Testing second-order perturbation theory for a Coulomb-plus-quadratic potential in three dimensions

(a) A particle in three dimensions has H = −∇² + V with V = r²/20 − 4/r (ħ²/2m = 1). E₀ is its lowest energy with angular momentum ℓ = 1. Let C be the energy through second order in P = r²/20. First order is too high and the second-order term is negative, which suggests E₀ ≥ C. Prove or refute this.
(b) As in (a), with V = r²/20 − 8/r and ℓ = 3.

Bounds are rounded outwards (lower ones down, upper ones up), and in the proof C is rounded towards E₀. Gaps and percentages come from the rounded numbers as printed.

(a) Writing ψ = rYf(r), with Y a spherical harmonic, makes f a radial function in 5 dimensions, with ∇²f = f″ + 4f′/r and weight r⁴.

Without P the state is φ = e^(−r), at energy −1. Averaging over the normalized φ², ⟨rⁿ⁺¹⟩/⟨rⁿ⟩ = (n + 5)/2, so ⟨r²⟩ = 15/2, ⟨r³⟩ = 105/4, ⟨r⁴⟩ = 105 and ⟨r⁵⟩ = 945/2. Then the first order is ⟨r²/20⟩ = 3/8. The correction gφ solves −∇²g + 2g′ = 3/8 − r²/20, and matching powers gives g = −r³/120 − 3r²/80. The second order is
  ⟨g(P − 3/8)⟩ = ⟨−r⁵/2400 − 3r⁴/1600 + r³/320 + 9r²/640⟩ = −63/320 − 63/320 + 21/256 + 27/256 = −33/160
so C = −1 + 3/8 − 33/160 = −133/160 < −0.8312.

For real W(r), integrating ‖f′ + Wf‖² by parts gives H = A†A + U, with A = d/dr + W and U = V + div W − W², where div W = W′ + 4W/r (it is enough to treat f that vanish near r = 0). As A†A ≥ 0, E₀ ≥ inf U, and a number lies under U if the difference can be written with no negative term. With W = a, U = r²/20 − a² + (4a − 4)/r, and inf U is largest near a = 1.14. For W = 9/8,
  div W = 9/(2r) and W² = 81/64
  U = r²/20 − 81/64 + 1/(2r)
  r(U + 331/400) = r³/20 − 701r/1600 + 1/2 = (r − 7/4)²(r/20 + 271/3200) + (289/3200)(r − 111/68)² ≥ 0
so E₀ ≥ −331/400 = −0.8275. That exceeds C, so the claim is true here.

Upper bound. The mean energy of any trial state is at least E₀. The state f = e^(−ar) has ⟨rⁿ⁺¹⟩/⟨rⁿ⟩ = (n + 5)/(2a), and kinetic energy a². So ⟨H⟩ = a² + 3/(8a²) − 2a, which has a minimum near a = 1.21, and a = 5/4 gives E₀ ≤ 25/16 + 6/25 − 5/2 = −279/400 = −0.6975.

A more flexible state does better. Take f = (1 + 3r/4)φ with φ = e^(−3r/2), so that f′/φ = −9r/8 − 3/4. Averaging over the normalized φ², ⟨rⁿ⁺¹⟩/⟨rⁿ⟩ = (n + 5)/3, so ⟨1/r⟩ = 3/4, ⟨r⟩ = 5/3, ⟨r²⟩ = 10/3, ⟨r³⟩ = 70/9 and ⟨r⁴⟩ = 560/27. Then
  norm = ⟨9r²/16 + 3r/2 + 1⟩ = 15/8 + 5/2 + 1 = 43/8
  kinetic = ⟨81r²/64 + 27r/16 + 9/16⟩ = 135/32 + 45/16 + 9/16 = 243/32
  potential = ⟨9r⁴/320 + 3r³/40 + r²/20 − 9r/4 − 6 − 4/r⟩ = 7/12 + 7/12 + 1/6 − 15/4 − 6 − 3 = −137/12
and E₀ ≤ (243/32 − 137/12)/(43/8) = −367/516 < −0.7112.

So −0.8275 ≤ E₀ ≤ −0.7112, a gap of 8.1% of the kinetic energy (1.43). Numerically (uncertified) E₀ ≈ −0.71384. On the same scale the lower bound misses it by 7.9%, and the upper bounds −0.6975 and −0.7112 by 1.1% and 0.18%. C = −0.83125 lies below the numerical E₀ by 8.2% of that scale.

(b) Writing ψ = r³Yf(r), with Y a spherical harmonic, makes f a radial function in 9 dimensions, with ∇²f = f″ + 8f′/r and weight r⁸.

Without P the state is φ = e^(−r), at energy −1. Averaging over the normalized φ², ⟨rⁿ⁺¹⟩/⟨rⁿ⟩ = (n + 9)/2, so ⟨r²⟩ = 45/2, ⟨r³⟩ = 495/4, ⟨r⁴⟩ = 1485/2 and ⟨r⁵⟩ = 19305/4. Then the first order is ⟨r²/20⟩ = 9/8. The correction gφ solves −∇²g + 2g′ = 9/8 − r²/20, and matching powers gives g = −r³/120 − r²/16. The second order is
  ⟨g(P − 9/8)⟩ = ⟨−r⁵/2400 − r⁴/320 + 3r³/320 + 9r²/128⟩ = −1287/640 − 297/128 + 297/256 + 405/256 = −1017/640
so C = −1 + 9/8 − 1017/640 = −937/640 < −1.4640.

For real W(r), integrating ‖f′ + Wf‖² by parts gives H = A†A + U, with A = d/dr + W and U = V + div W − W², where div W = W′ + 8W/r (it is enough to treat f that vanish near r = 0). With W = a, U = r²/20 − a² + (8a − 8)/r, and inf U is largest near a = 1.34. For W = 3/2,
  div W = 12/r and W² = 9/4
  U = r²/20 − 9/4 + 4/r
  r(U + 1/2) = r³/20 − 7r/4 + 4 = (r − 10/3)²(r/20 + 23/96) + (3/32)(r − 34/9)² ≥ 0
so E₀ ≥ −1/2 = −0.5. That exceeds C, so the claim is true here.

Upper bound. Take f = φ = r e^(−7r/4), so that f′/φ = 1/r − 7/4. Averaging over the normalized φ², ⟨rⁿ⁺¹⟩/⟨rⁿ⟩ = 2(n + 11)/7, so ⟨1/r²⟩ = 49/360, ⟨1/r⟩ = 7/20 and ⟨r²⟩ = 528/49. Then
  kinetic = ⟨49/16 − 7/(2r) + 1/r²⟩ = 49/16 − 49/40 + 49/360 = 1421/720
  potential = ⟨r²/20 − 8/r⟩ = 132/245 − 14/5 = −554/245
and E₀ ≤ 1421/720 − 554/245 < −0.2876.

So −0.5000 ≤ E₀ ≤ −0.2876, a gap of 11% of the kinetic energy (1.92). Numerically (uncertified) E₀ ≈ −0.29291. On the same scale the lower bound misses it by 11%, and the upper by 0.28%. C ≈ −1.46406 lies below the numerical E₀ by 61% of that scale.